Proving Temple's hypothesis for ¹A₁, ³B₂ and ¹B₂ in BHe₂⁷⁺ (isosceles triangle with apex angle 150°, R = 0.8 bohr)

Two electrons move in the continuum around fixed nuclei: He(1) and He(2) are each a distance R from B, at an angle of 150°, where R = 0.8. In atomic units Ĥ = h₁ + h₂ + 1/r₁₂, with h = −∇²/2 − 2/r_He(1) − 5/r_B − 2/r_He(2). Energies omit the nuclear repulsion, 2·10/0.8 + 4/1.5455 ≈ 27.588. The point group is C2v, with He(1) at (0, 0.77, −0.12), B at (0, 0, 0.09) and He(2) at (0, −0.77, −0.12). In each of the sectors ¹A₁ (totally symmetric), ³B₂ (transforming like y) and ¹B₂, the levels are E₀ ≤ E₁ ≤ …, with each multiplet counted once. How much repulsion must a bound on E₁ keep for Temple's inequality to bound E₀?

Bounds are rounded outwards (lower ones and ρ down, upper ones up). Gaps and widths come from the printed numbers, and the gaps are rounded up.

For a normalized ψ of K symmetrized correlated Gaussians, λ = ⟨Ĥ⟩ is an upper bound and r = (Ĥ − λ)ψ is the residual. If λ < ρ ≤ E₁, then (Ĥ − E₀)(Ĥ − ρ) ≥ 0, which gives Temple's E₀ ≥ λ − ‖r‖²/(ρ − λ). Even with half its kinetic energy, h is certified to stay above −32. So with T the electrons' kinetic energy and any s > 0, Ĥ + c ≥ (T + s)/2 for c = 64 + s/2. Dividing the product by Ĥ + c discounts the residual's short wavelengths, and gives the weighted bound E₀ ≥ λ − μ(ρ + c)/(ρ − λ) for a certified μ ≥ 2⟨r|(T + s)⁻¹|r⟩. Both norms are rounded up far enough to cover the rounding of λ.

The states of h below −1.96 are counted by the eigenvalues above 1 of its Birman–Schwinger kernel. Expanding that in 1950 Sturmians, with a bound on the rest, shows that eigenvalue number 31 is at most 0.958, so there are only 30: 13×a₁ + 7×b₂ + 7×b₁ + 3×a₂. Gaussian orbitals |i⟩ approximate those, and 2×b₂ + 6×a₁ + 3×b₁ + a₂ more, marked °, allow for correlation. Bounds on their residuals prove h ≥ Σ eᵢ|i⟩⟨i| − 1.96(1 − P), where P projects on all 42. These are the main ones used below, with their radius about the centre of charge, their mean inverse distance from each kind of centre (which shows where they sit) and their e:

orbital | √⟨r²⟩ | ⟨1/r_He(1)⟩ | ⟨1/r_B⟩ | e
1a₁ | 0.357 | 1.27 | 4.98 | −17.530
1b₂ | 0.833 | 1.71 | 1.48 | −8.980
2a₁ | 0.915 | 1.53 | 1.65 | −8.002
3a₁ | 0.95 | 1.01 | 1.50 | −6.780
2b₂ | 1.3 | 0.94 | 0.96 | −4.460
3b₂ | 1.7 | 0.80 | 0.83 | −4.047
6a₁ | 1.8 | 0.69 | 0.83 | −3.750
4b₂ | 1.9 | 0.76 | 0.67 | −2.822
6b₂ | 2.6 | 0.52 | 0.53 | −2.474
12a₁ | 3.1 | 0.42 | 0.49 | −2.206
8b₂° | 1.3 | 1.72 | 2.02 | −0.926
9b₂° | 1.4 | 1.16 | 1.41 | −0.671
17a₁° | 1.5 | 1.16 | 3.27 | −0.014

Without repulsion a configuration has its bare energy, the sum of its e. A state with an electron outside P is only known to lie above −17.530 − 1.96 = −19.490, a ceiling on every bound from these orbitals. Bazley's projection restores part of the repulsion: by Cauchy–Schwarz, 1/r₁₂ is at least the operator that is (Q r₁₂ Q)⁻¹ on a set Q of configurations and 0 elsewhere, so that replacement lowers every level. A bound is set either by an eigenvalue of the matrix inside Q or by something left outside. Q starts from the lowest two configurations. Each later step adds the lowest one outside if that holds the bound down, and otherwise the one that gains most at that step. The first few give a certificate: with their bare energies D on a diagonal and a rounded matrix M ≥ Q r₁₂ Q, completing squares in D + M⁻¹ − x leaves as many negative ones as there are eigenvalues below x. That is done with the exact M⁻¹ and shown rounded, without terms under 0.0005, and rounding M and x can leave it a little below the table's row for the same configurations. The conclusions use each table's last row, and not these short certificates. Each table also shows how far below λ the two bounds on E₀ fall with that ρ, rounded up.

¹A₁ has 19·20/2 (a₁⊗a₁) + 9·10/2 (b₂⊗b₂) + 10·11/2 (b₁⊗b₁) + 4·5/2 (a₂⊗a₂) = 300 configurations. With K = 128 (21 s), λ = −32.0952442, ‖r‖² = 3.29, s = 20, c = 74 and μ = 7.72×10⁻⁶.

added to Q | its bare energy | ρ set by | ρ | ρ − λ | Temple gap | weighted gap
nothing |  | 1a₁ 2a₁ | −25.532 | 6.5632442 | 0.502 | 0.0000571
(1a₁)² | −17.530 − 17.530 = −35.060 | 1a₁ 2a₁ | −25.532 | 6.5632442 | 0.502 | 0.0000571
1a₁ 2a₁ | −17.530 − 8.002 = −25.532 | Q's matrix | −24.371 | 7.7242442 | 0.426 | 0.0000497
1a₁ 6a₁ | −17.530 − 3.750 = −21.280 | Q's matrix | −24.332 | 7.7632442 | 0.424 | 0.0000494
1a₁ 17a₁° | −17.530 − 0.014 = −17.544 | 1a₁ 3a₁ | −24.310 | 7.7852442 | 0.423 | 0.0000493
1a₁ 3a₁ | −17.530 − 6.780 = −24.310 | Q's matrix | −24.293 | 7.8022442 | 0.422 | 0.0000492
1a₁ 12a₁ | −17.530 − 2.206 = −19.736 | Q's matrix | −24.259 | 7.8362442 | 0.420 | 0.0000491
all 300 |  | Q's matrix | −24.130 | 7.9652442 | 0.414 | 0.0000484

Dropping the repulsion already gives ρ > λ. For the first three, with x = −24.334:

rows of M | rows of M⁻¹, to four decimals | diagonal of D + M⁻¹ − x
0.440  −0.129  −0.039 | 2.3882  0.3634  0.1003 | −8.3378
−0.129  0.910  −0.226 | 0.3634  1.1907  0.1621 | −0.0073
−0.039  −0.226  1.748 | 0.1003  0.1621  0.5953 | 3.6493

The quadratic form is about −8.338(v₁ − 0.044v₂ − 0.012v₃)² + 3.650(v₃ + 0.046v₂)² + 0.0009v₂². Outside Q nothing is below 1a₁ 3a₁ at −24.310, so E₁ ≥ −24.334, against the table's −24.332.

³B₂ has 19·9 (a₁⊗b₂) + 10·4 (b₁⊗a₂) = 211 configurations. With K = 256 (72 s), λ = −25.2278652, ‖r‖² = 1.75, s = 20, c = 74 and μ = 5.36×10⁻⁶.

added to Q | its bare energy | ρ set by | ρ | ρ − λ | Temple gap | weighted gap
nothing |  | 1a₁ 2b₂ | −21.990 | 3.2378652 | 0.541 | 0.0000861
1a₁ 1b₂ | −17.530 − 8.980 = −26.510 | 1a₁ 2b₂ | −21.990 | 3.2378652 | 0.541 | 0.0000861
1a₁ 2b₂ | −17.530 − 4.460 = −21.990 | 1a₁ 3b₂ | −21.577 | 3.6508652 | 0.480 | 0.0000770
1a₁ 3b₂ | −17.530 − 4.047 = −21.577 | Q's matrix | −21.200 | 4.0278652 | 0.435 | 0.0000703
1a₁ 6b₂ | −17.530 − 2.474 = −20.004 | Q's matrix | −21.175 | 4.0528652 | 0.432 | 0.0000699
1a₁ 9b₂° | −17.530 − 0.671 = −18.201 | Q's matrix | −21.157 | 4.0708652 | 0.430 | 0.0000696
1a₁ 8b₂° | −17.530 − 0.926 = −18.456 | Q's matrix | −21.144 | 4.0838652 | 0.429 | 0.0000694
all 211 |  | Q's matrix | −21.122 | 4.1058652 | 0.427 | 0.0000691

Dropping the repulsion already gives ρ > λ. For the first three, with x = −21.201:

rows of M | rows of M⁻¹, to four decimals | diagonal of D + M⁻¹ − x
0.890  −0.071  −0.192 | 1.1577  0.0611  0.1354 | −4.1513
−0.071  1.273  0.033 | 0.0611  0.7892  −0.0088 | 0.0002
−0.192  0.033  1.627 | 0.1354  −0.0088  0.6308 | 0.2548

The quadratic form is about −4.151(v₁ − 0.015v₂ − 0.033v₃)² + 0.259(v₃ − 0.026v₂)² + 0.0009v₂². Outside Q nothing is below 1a₁ 4b₂ at −20.352, so E₁ ≥ −21.201, against the table's −21.200.

¹B₂ has 19·9 (a₁⊗b₂) + 10·4 (b₁⊗a₂) = 211 configurations. With K = 256 (72 s), λ = −25.0153818, ‖r‖² = 1.72, s = 20, c = 74 and μ = 4.81×10⁻⁶.

added to Q | its bare energy | ρ set by | ρ | ρ − λ | Temple gap | weighted gap
nothing |  | 1a₁ 2b₂ | −21.990 | 3.0253818 | 0.569 | 0.0000827
1a₁ 1b₂ | −17.530 − 8.980 = −26.510 | 1a₁ 2b₂ | −21.990 | 3.0253818 | 0.569 | 0.0000827
1a₁ 2b₂ | −17.530 − 4.460 = −21.990 | 1a₁ 3b₂ | −21.577 | 3.4383818 | 0.501 | 0.0000734
1a₁ 3b₂ | −17.530 − 4.047 = −21.577 | Q's matrix | −21.191 | 3.8243818 | 0.450 | 0.0000665
1a₁ 6b₂ | −17.530 − 2.474 = −20.004 | Q's matrix | −21.166 | 3.8493818 | 0.447 | 0.0000661
1a₁ 9b₂° | −17.530 − 0.671 = −18.201 | Q's matrix | −21.147 | 3.8683818 | 0.445 | 0.0000658
1a₁ 8b₂° | −17.530 − 0.926 = −18.456 | Q's matrix | −21.130 | 3.8853818 | 0.443 | 0.0000655
all 211 |  | Q's matrix | −21.104 | 3.9113818 | 0.440 | 0.0000651

Dropping the repulsion already gives ρ > λ. For the first three, with x = −21.193:

rows of M | rows of M⁻¹, to four decimals | diagonal of D + M⁻¹ − x
0.806  −0.090  −0.224 | 1.3004  0.0888  0.1790 | −4.0166
−0.090  1.266  0.026 | 0.0888  0.7962  −0.0005 | −0.0008
−0.224  0.026  1.614 | 0.1790  −0.0005  0.6444 | 0.2604

The quadratic form is about −4.017(v₁ − 0.022v₂ − 0.045v₃)² + 0.268(v₃ + 0.013v₂)² + 0.0011v₂². Outside Q nothing is below 1a₁ 4b₂ at −20.352, so E₁ ≥ −21.193, against the table's −21.191.

Below, E₀ is enclosed by λ and the smallest gap. Separate Ritz calculations bound E₁ from above. The width of E₀'s enclosure is given relative to the ionization energy (the ion's ground energy, from a separate trial function, less this level's upper bound: −17.525 + 32.095 = 14.570 for ¹A₁, −17.525 + 25.227 = 7.702 for ³B₂, −17.525 + 25.015 = 7.490 for ¹B₂).

sector | leading configurations of E₀ → E₁ (uncertified) | E₀ | width | E₁ | E₁ − E₀
¹A₁ | (1a₁)² (98%) → 1a₁ 2a₁ (97%) | [−32.0952926, −32.0952442] | 0.00033% | [−24.13, −24.036] | [7.965, 8.060]
³B₂ | 1a₁ 1b₂ (over 99%) → 1a₁ 2b₂ (98%) | [−25.2279343, −25.2278652] | 0.00090% | [−21.122, −21.092] | [4.105, 4.136]
¹B₂ | 1a₁ 1b₂ (98%) → 1a₁ 2b₂ (95%) | [−25.0154469, −25.0153818] | 0.00087% | [−21.104, −21.069] | [3.911, 3.947]

The second Ritz value of ψ's Gaussians, −23.957 in ¹A₁, −20.832 in ³B₂ and −20.754 in ¹B₂, is above E₁ and would be a false ρ. The lowest triplet is ³B₂, as the same methods give ³A₁ ≥ −24.370, ³B₁ ≥ −23.250 and ³A₂ ≥ −21.037.